Anderson's cluster bound for the Ising model in a tilted field on the infinite diamond lattice

Each site is bonded to its four nearest neighbours. With Pauli matrices, H = Σ J ZᵢZⱼ − Σ h Xᵢ − Σ b Zᵢ. Enclose the ground-state energy per site, e₀, for
  J = −1; h = 4; b = 1

Bounds are rounded outwards (lower ones down, upper ones up). Percentages come from the rounded numbers as printed.

The lattice contains a star with four arms, with bonds 1–2, 1–3, 1–4, 1–5. Let K be the same model on this cluster, with J = −4; h = 16 on site 1 and 4 elsewhere; b = 4 on site 1 and 1 elsewhere. Its couplings total ΣJ = −16, Σh = 32, Σb = 8, which is what H has for 8 sites, counting half of each bond at a site. The lattice's symmetries reach every site and every bond, so all copies of K add up to a multiple of H. Hence e₀ is at least K's lowest level divided by that number of sites.

No off-diagonal element is positive, so by Perron–Frobenius some ground state is nonnegative and has every symmetry. Up to the site permutations (2 3 4 5) and (2 3), the amplitudes (with their weights) are ψ₁ on ↑↑↑↑↑ (1), ψ₂ on ↓↑↑↑↑ (1), ψ₃ on ↑↓↑↑↑ (4), ψ₄ on ↓↓↑↑↑ (4), ψ₅ on ↑↓↓↑↑ (6), ψ₆ on ↓↓↓↑↑ (6), ψ₇ on ↑↓↓↓↑ (4), ψ₈ on ↓↓↓↓↑ (4), ψ₉ on ↑↓↓↓↓ (1), ψ₁₀ on ↓↓↓↓↓ (1). The weight w counts the configurations that share an amplitude. K is symmetric for the squared norm Σ wψ², and ⟨K⟩ = Σ wψ(Kψ)/Σ wψ². On the amplitudes, K acts as
  (Kψ)₁ = −24ψ₁ − 16ψ₂ − 16ψ₃
  (Kψ)₂ = −16ψ₁ + 16ψ₂ − 16ψ₄
  (Kψ)₃ = −4ψ₁ − 14ψ₃ − 16ψ₄ − 12ψ₅
  (Kψ)₄ = −4ψ₂ − 16ψ₃ + 10ψ₄ − 12ψ₆
  (Kψ)₅ = −8ψ₃ − 4ψ₅ − 16ψ₆ − 8ψ₇
  (Kψ)₆ = −8ψ₄ − 16ψ₅ + 4ψ₆ − 8ψ₈
  (Kψ)₇ = −12ψ₅ + 6ψ₇ − 16ψ₈ − 4ψ₉
  (Kψ)₈ = −12ψ₆ − 16ψ₇ − 2ψ₈ − 4ψ₁₀
  (Kψ)₉ = −16ψ₇ + 16ψ₉ − 16ψ₁₀
  (Kψ)₁₀ = −16ψ₈ − 16ψ₉ − 8ψ₁₀
For any positive ψ, the lowest level is a weighted average of the entry-by-entry ratios Kψ/ψ, as the overlap of ψ with that nonnegative ground state shows. So the least ratio is a lower bound (Barta). ψ = (87, 32, 38, 19, 18, 13, 10, 11, 7, 10) gives Kψ = (−3208, −1184, −1400, −702, −664, −476, −360, −378, −208, −368), so e₀ ≥ (−37)/8 = −37/8 = −4.625.

For an upper bound, give every site the unnormalized amplitudes (7, 3) on ↑, ↓, with ⟨Z⟩ = 20/29 and ⟨X⟩ = 21/29. With 2 bonds per site, e₀ ≤ −2·(20/29)·(20/29) − 4·(21/29) − 20/29 = −3816/841 ≤ −4.5374.

Hence −4.625 ≤ e₀ ≤ −4.5374, a gap of 1.9% of the trial energy's depth below the spectrum's mean (at 0).